Closing an energy window from both sides: one C–C σ bond and two C–H σ bonds of azetidine with its C4–H11 bond stretched to 2.40 Å

Azetidine (C₃H₇N, SMILES C1CNC1, with its heavy atoms numbered from the left), with its C4–H11 bond stretched from 1.09 to 2.40 Å. Bond lengths in Å: C1–C4 1.53; C4–H10 1.10. We keep 6 electrons in 6 localized RHF/6-31G orbitals, and freeze the other 26. Filled in the mean field: 1 = σ(C1–C4), 2 = σ(C4–H10), 3 = σ(C4–H11). Empty: 4 = σ*(C1–C4), 5 = σ*(C4–H10), 6 = σ*(C4–H11).

H = Σ h_pq E_pq + ½ Σ (pq|rs)(E_pq E_rs − δ_qr E_ps), where E_pq = a_p†a_q + b_p†b_q, and a and b annihilate up and down electrons. Our bounds are for this finite model, defined by these rounded integrals, with h_pq = h_qp, (pq|rs) = (qp|rs) = (rs|pq) and all others zero. Repulsion integrals under 15 were replaced by their mean field. All energies are in millihartree.
h11 = −2799, h22 = −2813, h33 = −1899, h44 = −1891, h55 = −1904, h66 = −2007, h12 = −139, h13 = −31, h14 = 323, h15 = −54, h16 = −2, h23 = −23, h24 = 70, h25 = −294, h26 = −40, h34 = 43, h35 = −49, h36 = −437, h45 = 23, h46 = −4, h56 = −12
(11|11) = 682, (11|22) = 402, (11|33) = 290, (11|44) = 618, (11|55) = 401, (11|66) = 375, (22|22) = 698, (22|33) = 300, (22|44) = 403, (22|55) = 641, (22|66) = 382, (33|33) = 424, (33|44) = 283, (33|55) = 292, (33|66) = 412, (44|44) = 609, (44|55) = 400, (44|66) = 368, (55|55) = 639, (55|66) = 373, (66|66) = 463
(12|12) = 15, (14|14) = 154, (15|15) = 18, (16|16) = 22, (23|23) = 18, (24|24) = 21, (25|25) = 158, (26|26) = 28, (36|36) = 157, (45|45) = 19, (46|46) = 21, (56|56) = 22
(11|12) = 17, (11|14) = −16, (11|24) = −35, (11|25) = 90, (11|34) = −30, (11|36) = 124, (11|56) = −31, (22|14) = −99, (22|15) = 27, (22|16) = −16, (22|23) = −18, (22|25) = 17, (22|35) = 34, (22|36) = 130, (22|46) = 33, (33|13) = 15, (33|14) = −54, (33|16) = 17, (33|23) = 21, (33|25) = 49, (33|26) = 20, (33|36) = −35, (44|24) = −27, (44|25) = 93, (44|34) = −26, (44|36) = 121, (44|56) = −26, (55|14) = −101, (55|15) = 21, (55|23) = −19, (55|35) = 32, (55|36) = 125, (55|46) = 27, (66|14) = −87, (66|23) = 17, (66|25) = 87, (66|26) = 15, (66|36) = 36, (66|45) = 15
(13|14) = −17, (13|16) = 16, (14|25) = −42, (14|36) = −44, (15|45) = −16, (16|46) = −19, (23|25) = 20, (23|26) = 21, (24|45) = 16, (25|36) = 44, (26|56) = 20

We want a narrow window on the energy E of the lowest singlet. Is the lower bound or the trial state more at fault? The variational 2-RDM (two-electron reduced density matrix) lower bound, or bootstrap, is a semidefinite program. Its unknowns are the one- and two-body moments (expectation values), and it minimizes ⟨H⟩ under conditions that the true state meets. The moments that it finds, the minimizer, need not be those of any state. They can be taken real, and averaged over spin rotations. We start with the sum rules ⟨N⟩ = 6, ⟨E_pq N⟩ = 6⟨E_pq⟩ and ⟨S²⟩ = 0, and with ⟨O†O⟩ ≥ 0 for every O that removes two electrons (the P condition), adds two (Q) or moves one (G). At each step we try further conditions, going on to larger ones, up to a limit, if none gains much. We shortlist them by their results, and from that list keep the cheapest that gains at least half as much as the best. We then try some larger trial states, and take the smallest that would gain more than that condition did. As if full CI were out of reach, we allow at most 148 coefficients.

For orbital 1, say, α1 = a1†a1, β1 = b1†b1, α1′ = 1 − α1, n1 = E11, and m1 = 2 − n1. A configuration lists the number of electrons in each orbital. The upper bound comes from a cheap configuration-interaction (CI) trial state, here CI in the configurations 222000, 220002, 202020, 022200, 121101, 211011 and 112110, at −9397.217. Its main configurations, with their weights rounded down, are 222000 90.4%, 220002 7.9%, 202020 0.62%, 022200 0.62%, 121101 0.11%, 211011 0.10%. We start from the minimizer's likeliest configuration, and add others, now and later, in order of their gains in perturbation theory. Numbers are computed in floating point unless they are called proved. Proved bounds are rounded outwards. Unproved energies and gains can be off by 1 in their last digit, as we round them so that they add up. Working uses the printed numbers, an expectation value given without working uses the unrounded moments, and a 0 may be a small number rounded.

Step 1. P, Q and G give −9412.468, which leaves a gap of 15.251. We show a few of the moments, rounded, in units of 10⁻⁴. We mostly pick ones that differ a lot from the trial state's, or that a test below depends on.
moment | meaning | trial state | minimizer
m3 | holes in σ(C4–H11) | 1617 | 2379
n6 | electrons in σ*(C4–H11) | 1617 | 2361
m2n5 | holes in σ(C4–H10) times electrons in σ*(C4–H10) | 269 | 405
E63 | an electron from σ(C4–H11) to σ*(C4–H11) | 0 | 778
E21² | a pair from σ(C1–C4) to σ(C4–H10) | 0 | 85
E54² | a pair from σ*(C1–C4) to σ*(C4–H10) | 0 | 77
E63² | a pair from σ(C4–H11) to σ*(C4–H11) | −5372 | −6179
Against the trial state, the minimizer changes the terms of H that move no electrons by +31.61. Among the others, it saves most on moving a pair from σ(C4–H11) to σ*(C4–H11) (−12.67), then an electron from σ(C4–H11) to σ*(C4–H11) (−7.32), then a pair from σ(C4–H10) to σ*(C4–H10) (−5.15).
With K = n4 + n5 + n6 electrons excited, ⟨K(K − 1)⟩/⟨K⟩ would be 1 for double excitations alone. It is 1.00 in the trial state and 1.31 in the minimizer, whose excitations come in larger bunches.

Erdahl's T1 condition is ⟨O†O + OO†⟩ ≥ 0 for any sum O of products of three annihilators. The three-body terms cancel. T2 is like T1, but for products of a creator followed by two annihilators. The negative eigenvalues of the whole T1 matrix, over spin orbitals, add up to −1606 in those units, with most weight on products of the orbitals 256 (8%), 146 (8%), 134 (8%) and 235 (8%). Those of T2 add up to −7306, led by 3†14 (3%), 6†35 (3%), 3†25 (3%) and 6†34 (3%).

To find the numbered tests, we scan thousands of simple inequalities at the minimizer, and pick a few that it breaks, favouring short ones with a large estimated gain.

(1) This tests the amplitude for moving a pair from σ*(C1–C4) to σ*(C4–H10) with the T1 operators u = a2a5b5, v = b1a4a5 and w = a2a4b4, writing (u,v) for ⟨u†v + vu†⟩.
(u,u) = ⟨α2α5β5 + α2′α5′β5′⟩ = ⟨α2′ − α2′α5 − α2′β5 + α5β5⟩ = 112 − 107 − 96 + 93 = 2
(v,v) = ⟨β1α4α5 + β1′α4′α5′⟩ = ⟨β1′ − β1′α4 − β1′α5 + α4α5⟩ = 110 − 94 − 18 + 23 = 21
(w,w) = ⟨α2α4β4 + α2′α4′β4′⟩ = ⟨α2′ − α2′α4 − α2′β4 + α4β4⟩ = 112 − 22 − 19 + 93 = 164
(u,v) = ⟨a2†b5†b1a4⟩ = 4
(u,w) = ⟨a5†b5†b4a4⟩ = 38
(v,w) = ⟨−a5†b1†b4a2⟩ = 46
For O = 3u + v − w, (O,O) = 9(2) + 21 + 164 + 6(4) − 6(38) − 2(46) = −93, which is impossible. The trial state gives 83. Mixing in 93/176 ≈ 53% of the trial state would repair it, so alone it can close at most that much of the gap.

(2) This tests the amplitude for moving a pair from σ(C1–C4) to σ(C4–H10) with the T2 operators u = a1†a2a5, v = b2†a2b4 and w = b2†b1a5.
(u,u) = ⟨α1′α2α5 + α1α2′α5′⟩ = ⟨α2′ − α1′α2′ + α1′α5 − α2′α5⟩ = 112 − 18 + 20 − 107 = 7
(v,v) = ⟨α2β2′β4 + α2′β2β4′⟩ = ⟨α2′ − α2′β2′ − α2′β4 + β2′β4⟩ = 112 − 99 − 19 + 22 = 16
(w,w) = ⟨β1β2′α5 + β1′β2α5′⟩ = ⟨β1′ − β1′β2′ − β1′α5 + β2′α5⟩ = 110 − 18 − 18 + 96 = 170
(u,v) = ⟨a5†b2†b4a1⟩ = 4
(u,w) = ⟨a2†b2†b1a1⟩ = 43
(v,w) = ⟨−a5†b1†b4a2⟩ = 46
For O = 4u + 3v − 2w, (O,O) = 16(7) + 9(16) + 4(170) + 24(4) − 16(43) − 12(46) = −208, which is impossible. The trial state gives 264. So alone it can close at most 208/472 ≈ 44% of the gap.

T2′ extends T2 by letting each of its two squares add its own single annihilators, on any of the same orbitals, to O. Braces limit O to some orbitals. Three sets in braces give the orbitals for each of O's three factors. We can ask that a few orbitals have a positive reduced density matrix, with only the electron numbers and spins that the other orbitals can complete. Its higher moments are new unknowns, shared with any other condition on those orbitals.
A condition's cost is its number of Lagrange multipliers: one for an equation or inequality, and r(r + 1)/2 for each spin block with r rows, which makes 2034 for P, Q and G. Its least eigenvalue is that of its matrix at the current minimizer, in the moments' units, with a row for each distinct product of operators. Its gain is the rise in the bound when we add it and solve again. A density matrix has a row for each allowed state. Higher moments are chosen to make the least eigenvalue as large as possible, even where kept conditions share them.
To search for good orbitals for a type of condition, we estimate the gains of many choices, solve with up to three of the most promising, and list the best. Other candidates may just take the orbitals of a numbered test. In all we solve with 22 conditions, and list 9. From a long list like this one we also drop some at random, but never the best of all.
condition | cost | least eigenvalue | gain
(1) alone | 1 | – | 0.100
(2) alone | 1 | – | 0.051
(2) with any coefficients | 6 | −7.9 | 0.055
density matrix of {1,2} | 15 | −0.09 | 0.000
T1 on {2}{5}{1,3,5,6} | 34 | −20 | 0.246
T2 on {1,2} | 39 | 6.8 | 0.000
T1 on {2,3,5,6} | 220 | −34 | 0.872
density matrices of {3,4,5}, {3,4,6} and {4,5,6} | 315 | −3.5 | 0.435
T2′ on {1,4}†{3,6}{3,5,6} | 372 | −22 | 0.241
We keep T1 on {2,3,5,6}, and the gap falls to 14.379.

We can also lower the upper bound. The trial state has 10 coefficients, one for each spin-adapted configuration, and we try some with more.
trial state | coefficients | fall in energy
CI with no singly occupied orbital (DOCI) | 20 | −1.018
multireference CISD (up to two electrons moved from 222000 or 220002) | 85 | 10.591
CI with at most two singly occupied orbitals | 110 | 5.682
CISDT (up to three electrons moved from 222000) | 120 | 6.644
We move to multireference CISD (up to two electrons moved from 222000 or 220002), at −9407.808, and the gap falls to 3.788.

Step 2.
moment | meaning | trial state | minimizer
m1m2 | holes in σ(C1–C4) times holes in σ(C4–H10) | 12 | 81
m1m3 | holes in σ(C1–C4) times holes in σ(C4–H11) | 57 | 231
m1n6 | holes in σ(C1–C4) times electrons in σ*(C4–H11) | 68 | 246
m3n5 | holes in σ(C4–H11) times electrons in σ*(C4–H10) | 87 | 147
E41² | a pair from σ(C1–C4) to σ*(C1–C4) | −1679 | −1799
⟨K(K − 1)⟩/⟨K⟩ is 1.24, against 1.03 in the trial state.

The negative eigenvalues of T1 add up to −1209, led by 146 (9%), 134 (8%), 235 (7%) and 256 (7%). Those of T2 add up to −5376, led by 6†34 (4%), 3†14 (4%), 6†14 (3%) and 3†16 (3%).

(3) This tests the amplitude for moving a pair from σ(C1–C4) to σ(C4–H10) with the T2 operators u = b1†a2a5, v = b1†a1a5 and w = b2†a1a5.
(u,u) = ⟨β1′α2α5 + β1α2′α5′⟩ = ⟨α2′ − β1′α2′ + β1′α5 − α2′α5⟩ = 104 − 20 + 20 − 99 = 5
(v,v) = ⟨α1β1′α5 + α1′β1α5′⟩ = ⟨α1′ − α1′β1′ − α1′α5 + β1′α5⟩ = 110 − 95 − 22 + 20 = 13
(w,w) = ⟨α1β2′α5 + α1′β2α5′⟩ = ⟨α1′ − α1′β2′ − α1′α5 + β2′α5⟩ = 110 − 20 − 22 + 88 = 156
(u,v) = ⟨−a2†a1 + a2†a1β1′ + a2†a1α5⟩ = −21 + 7 + 5 = −9
(u,w) = ⟨−a2†b2†b1a1⟩ = −39
(v,w) = ⟨b2†b1α1′ − b2†b1α5⟩ = 7 − 4 = 3
For O = 5u + 2v + w, (O,O) = 25(5) + 4(13) + 156 + 20(−9) + 10(−39) + 4(3) = −225, which is impossible. The trial state gives 126.

(4) This tests the amplitude for moving an electron from σ*(C1–C4) to σ*(C4–H10) with the T1 operators u = a2a3a5 and v = a2a3a4.
(u,u) = ⟨α2α3α5 + α2′α3′α5′⟩ = ⟨α5 + α2′α3′ − α2′α5 − α3′α5⟩ = 111 + 28 − 99 − 39 = 1
(v,v) = ⟨α2α3α4 + α2′α3′α4′⟩ = ⟨α4 + α2′α3′ − α2′α4 − α3′α4⟩ = 113 + 28 − 22 − 64 = 55
(u,v) = ⟨a5†a4 − a5†a4α2′ − a5†a4α3′⟩ = −7 − 2 − (−38) = 29
For O = 3u − v, (O,O) = 9(1) + 55 − 6(29) = −110, which is impossible. The trial state gives 86. So alone it can close at most 110/196 ≈ 56% of the gap.

Doublet or quartet limits O to that spin.
We solve with 13 conditions, and list 7.
condition | cost | least eigenvalue | gain
(4) alone | 1 | – | 0.081
quartet T2 on {3,4,6} | 45 | −19 | 0.112
T2 on {1,2}†{5}{1,2} | 46 | −8.2 | 0.051
density matrices of {3,4,5}, {3,4,6} and {4,5,6} | 315 | −2.7 | 0.292
T2 on {1,3,6} | 423 | −30 | 0.128
T2 on {3,4,5,6}†{1,3}{4,6} | 664 | −17 | 0.246
doublet T1 on {1,2,3,6}{2,3,4,6}{2,3,4,6} | 666 | −38 | 0.879
We keep doublet T1 on {1,2,3,6}{2,3,4,6}{2,3,4,6}, and the gap falls to 2.909.

trial state | coefficients | fall in energy
the same CI with 002220, 201021 and 021201 added | 88 | 0.485
the same CI with 002220, 201021, 021201, 101121, 011211, 000222, 020211 and 111111 added | 99 | 0.683
multireference CISD (up to two electrons moved from 222000, 220002 or 221001) | 102 | 0.294
The condition gained more, so the trial state stays.

Step 3.
moment | meaning | trial state | minimizer
m1m2 | holes in σ(C1–C4) times holes in σ(C4–H10) | 12 | 77
m1n4 | holes in σ(C1–C4) times electrons in σ*(C1–C4) | 317 | 369
m1n5 | holes in σ(C1–C4) times electrons in σ*(C4–H10) | 13 | 89
m2n5 | holes in σ(C4–H10) times electrons in σ*(C4–H10) | 317 | 369
E52² | a pair from σ(C4–H10) to σ*(C4–H10) | −1675 | −1778
Against the trial state, the minimizer changes the terms of H that move no electrons by +6.79. Among the others, it saves most on moving a pair from σ(C4–H10) to σ*(C4–H10) (−1.62), then a pair from σ(C1–C4) to σ*(C1–C4) (−1.51), then two electrons from σ(C4–H10) and σ(C4–H11) to σ*(C4–H10) and σ*(C4–H11) (−0.84).

The negative eigenvalues of T1 add up to −654, led by 256 (8%), 146 (7%), 346 (7%) and 134 (7%). Those of T2 add up to −2756, led by 4†25 (3%), 1†36 (3%), 6†14 (3%) and 5†14 (3%).

(5) This tests the amplitude for moving a pair from σ(C1–C4) to σ(C4–H10) with the T2 operators u = b2†a1a4, v = b2†a2a4 and w = b1†a2a4.
(u,u) = ⟨α1β2′α4 + α1′β2α4′⟩ = ⟨α1′ − α1′β2′ − α1′α4 + β2′α4⟩ = 107 − 20 − 98 + 16 = 5
(v,v) = ⟨α2β2′α4 + α2′β2α4′⟩ = ⟨α2′ − α2′β2′ − α2′α4 + β2′α4⟩ = 103 − 87 − 16 + 16 = 16
(w,w) = ⟨β1′α2α4 + β1α2′α4′⟩ = ⟨α2′ − β1′α2′ + β1′α4 − α2′α4⟩ = 103 − 20 + 87 − 16 = 154
(u,v) = ⟨−a2†a1 + a2†a1β2′ + a2†a1α4⟩ = −23 + 7 + 9 = −7
(u,w) = ⟨−a2†b2†b1a1⟩ = −34
(v,w) = ⟨b2†b1α2′ − b2†b1α4⟩ = 7 − 8 = −1
For O = 5u + 2v + w, (O,O) = 25(5) + 4(16) + 154 + 20(−7) + 10(−34) + 4(−1) = −141, which is impossible. The trial state gives 177.

(6) This tests the amplitude for moving a pair from σ*(C1–C4) to σ*(C4–H10) with the T1 operators u = a2a5b5, v = b1a2a5 and w = a2a4b4.
(u,u) = ⟨α2α5β5 + α2′α5′β5′⟩ = ⟨α2′ − α2′α5 − α2′β5 + α5β5⟩ = 103 − 98 − 86 + 85 = 4
(v,v) = ⟨β1α2α5 + β1′α2′α5′⟩ = ⟨α5 + β1′α2′ − β1′α5 − α2′α5⟩ = 111 + 20 − 22 − 98 = 11
(w,w) = ⟨α2α4β4 + α2′α4′β4′⟩ = ⟨α2′ − α2′α4 − α2′β4 + α4β4⟩ = 103 − 16 − 16 + 88 = 159
(u,v) = ⟨−b5†b1α2′ + b5†b1α5⟩ = −3 + (−3) = −6
(u,w) = ⟨a5†b5†b4a4⟩ = 34
(v,w) = ⟨a4†b4†b1a5⟩ = −3
For O = 6u + 2v − w, (O,O) = 36(4) + 4(11) + 159 + 24(−6) − 12(34) − 4(−3) = −193, which is impossible. The trial state gives 153.

We solve with 28 conditions, and list 9.
condition | cost | least eigenvalue | gain
(6) with any coefficients | 6 | −4.7 | 0.053
(5) with any coefficients | 6 | −5.2 | 0.043
T2 on {1,2}†{4}{1,2} | 46 | −5.3 | 0.046
T1 on {1,2,4,5} | 220 | −14 | 0.228
quartet T2 on {1,4,5,6} | 300 | −16 | 0.249
density matrices of {3,4,5}, {3,4,6} and {4,5,6} | 315 | −1.4 | 0.054
density matrix of {1,2,4,5} | 860 | −0.62 | 0.620
T1 on {1,2,4,5,6} | 875 | −19 | 0.664
T2′ on {1,2,3,4,5,6}†{1,2}{4,5} | 2130 | −17 | 0.305
We keep the density matrix of {1,2,4,5}, and the gap falls to 2.289.

trial state | coefficients | fall in energy
the same CI with 002220, 201021 and 021201 added | 88 | 0.485
the same CI with 002220, 201021, 021201, 101121, 011211, 000222, 020211 and 111111 added | 99 | 0.683
multireference CISD (up to two electrons moved from 222000, 220002 or 221001) | 102 | 0.294
We move to the same CI with 002220, 201021, 021201, 101121, 011211, 000222, 020211 and 111111 added, at −9408.491, and the gap falls to 1.606.

Step 4.
moment | meaning | trial state | minimizer
m1n6 | holes in σ(C1–C4) times electrons in σ*(C4–H11) | 72 | 106
m2m3 | holes in σ(C4–H10) times holes in σ(C4–H11) | 59 | 112
m2n6 | holes in σ(C4–H10) times electrons in σ*(C4–H11) | 64 | 120
E52² | a pair from σ(C4–H10) to σ*(C4–H10) | −1722 | −1768
E54n6 | an electron from σ*(C1–C4) to σ*(C4–H10), times electrons in σ*(C4–H11) | −11 | −83

The negative eigenvalues of T1 add up to −298, led by 256 (10%), 134 (10%), 146 (8%) and 356 (8%). Those of T2 add up to −1365, led by 6†36 (5%), 6†14 (4%), 3†36 (4%) and 1†36 (4%).

(7) This tests the amplitude for moving an electron from σ*(C1–C4) to σ*(C4–H10) with the T1 operators u = a1a4a6, v = a2a5a6 and w = a1a5a6.
(u,u) = ⟨α1α4α6 + α1′α4′α6′⟩ = ⟨α1′ − α1′α4 − α1′α6 + α4α6⟩ = 101 − 94 − 27 + 22 = 2
(v,v) = ⟨α2α5α6 + α2′α5′α6′⟩ = ⟨α2′ − α2′α5 − α2′α6 + α5α6⟩ = 100 − 96 − 30 + 27 = 1
(w,w) = ⟨α1α5α6 + α1′α5′α6′⟩ = ⟨α1′ − α1′α5 − α1′α6 + α5α6⟩ = 101 − 7 − 27 + 27 = 94
(u,v) = ⟨a2†a5†a4a1⟩ = 0
(u,w) = ⟨−a5†a4α1′ + a5†a4α6⟩ = −1 + (−19) = −20
(v,w) = ⟨−a2†a1 + a2†a1α5 + a2†a1α6⟩ = −20 + 8 + 5 = −7
For O = 4u + 2v + w, (O,O) = 16(2) + 4(1) + 94 + 16(0) + 8(−20) + 4(−7) = −58, which is impossible. The trial state gives 76.

We solve with 15 conditions, and list 9.
condition | cost | least eigenvalue | gain
T1 on {6}{1,2}{4,5} | 46 | −3.5 | 0.034
T2 on {1,3,4} | 423 | −3.1 | 0.010
density matrix of {1,4,5,6} | 860 | −0.43 | 0.339
T1 on {1,2,4,5,6} | 875 | −5.9 | 0.135
T1 on {1,3}{3,4,6}{1,2,4,5,6} | 925 | −9.2 | 0.287
all of T1 | 2695 | −17 | 0.760
quartet T2 on {1,3,4,5,6}†{1,3,4,5,6}{2,3,4,5,6} | 2850 | −19 | 0.631
T2 on {1,3,4,5,6}†{1,3,6}{3,4,6} | 2950 | −9.5 | 0.240
T2 on {2,3,5,6}†{1,2,3,6}{3,4,5,6} | 7706 | −19 | 0.479
We keep all of T1, and the gap falls to 0.846.

trial state | coefficients | fall in energy
the same CI with 200121, 010212 and 101022 added | 102 | 0.034
the same CI with 200121, 010212, 101022, 021210, 100122, 102021, 110211 and 002022 added | 108 | 0.060
The condition gained more, so the trial state stays.

Step 5.
moment | meaning | trial state | minimizer
m1m3 | holes in σ(C1–C4) times holes in σ(C4–H11) | 62 | 46
m1n6 | holes in σ(C1–C4) times electrons in σ*(C4–H11) | 72 | 59
n4n6 | electrons in σ*(C1–C4) times electrons in σ*(C4–H11) | 69 | 55
E41E63 | electrons from σ(C1–C4) to σ*(C1–C4) and from σ(C4–H11) to σ*(C4–H11) | 643 | 735
E52E63 | electrons from σ(C4–H10) to σ*(C4–H10) and from σ(C4–H11) to σ*(C4–H11) | −652 | −718
Against the trial state, the minimizer changes the terms of H that move no electrons by +1.51. Among the others, it saves most on moving two electrons from σ(C1–C4) and σ(C4–H11) to σ*(C1–C4) and σ*(C4–H11) (−0.81), then two electrons from σ(C4–H10) and σ(C4–H11) to σ*(C4–H10) and σ*(C4–H11) (−0.57), then a pair from σ(C4–H10) to σ*(C4–H10) (−0.42).

The whole T1 matrix has hardly any negative part. The negative eigenvalues of T2 add up to −191, led by 6†36 (18%), 3†36 (15%), 5†25 (4%) and 6†66 (4%).

condition | cost | least eigenvalue | gain
quartet T2 on {1,3,4,5,6}†{1,3,4,5,6}{2,3,4,5,6} | 2850 | −1.5 | 0.047
quartet T2 | 4095 | −1.8 | 0.072
T2 on {1,2,3,4,5,6}†{3,6}{1,2,3,4,5,6} | 8745 | −16 | 0.364
The last addition has cut the gain of quartet T2 on {1,3,4,5,6}†{1,3,4,5,6}{2,3,4,5,6} from 0.631 to 0.047. We keep T2 on {1,2,3,4,5,6}†{3,6}{1,2,3,4,5,6}, and the gap falls to 0.482.

trial state | coefficients | fall in energy
the same CI with 200121, 010212 and 101022 added | 102 | 0.034
the same CI with 200121, 010212, 101022, 021210, 100122, 102021, 110211 and 002022 added | 108 | 0.060
The condition gained more, so the trial state stays.

Step 6.
moment | meaning | trial state | minimizer
m2 | holes in σ(C4–H10) | 183 | 190
n4 | electrons in σ*(C1–C4) | 194 | 200
n5 | electrons in σ*(C4–H10) | 199 | 206
E41² | a pair from σ(C1–C4) to σ*(C1–C4) | −1729 | −1743
E52² | a pair from σ(C4–H10) to σ*(C4–H10) | −1722 | −1744

The whole T1 matrix has hardly any negative part. The negative eigenvalues of T2 add up to −55, led by 5†25 (11%), 4†14 (7%), 3†14 (4%) and 2†25 (4%).

We solve with 4 conditions, and list 3.
condition | cost | least eigenvalue | gain
density matrix of {1,3,4,6} | 860 | −0.03 | 0.011
quartet T2 | 4095 | −1.0 | 0.031
T2 on {1,2,3,4,6} | 9150 | −0.44 | 0.005
We keep quartet T2, and the gap falls to 0.451.

trial state | coefficients | fall in energy
the same CI with 200121, 010212 and 101022 added | 102 | 0.034
the same CI with 200121, 010212, 101022, 021210, 100122, 102021, 110211 and 002022 added | 108 | 0.060
We move to the same CI with 200121, 010212 and 101022 added, at −9408.525, and the gap falls to 0.417.

We stop here, as the conditions' gains have become small next to their total so far.

These six additions cost 17281. Leaving out each addition in turn would lose 0.000, 0.000, 0.040, 0.092, 0.323 and 0.031. So doublet T1 on {1,2,3,6}{2,3,4,6}{2,3,4,6}, for one, could now be dropped. For comparison, with the last trial state, P, Q and G would leave 0.862 with all of T1 at a cost of 2695, or 0.150 with all of T2′ at a cost of 30201.

For the conditions that we kept, the Lagrange multipliers write H as a constant plus terms with nonnegative expectation values (a sum-of-squares certificate, too long to print). Rounding them and the trial state, checking in exact arithmetic and rounding the result outwards proves −9408.943 ≤ E ≤ −9408.525.
Evaluating the certificate in the trial state shows where the remaining gap is, rounded so as to add up: 0.024 in P, 0.016 in Q, 0.185 in G, 0.016 in the density matrix of {1,2,4,5}, 0.043 in all of T1, 0.074 in T2 on {1,2,3,4,5,6}†{3,6}{1,2,3,4,5,6} and 0.059 in quartet T2. The other conditions have under 0.001 each. Full CI, which is affordable here, gives −9408.589, so 0.064 of the gap is the trial state's own error.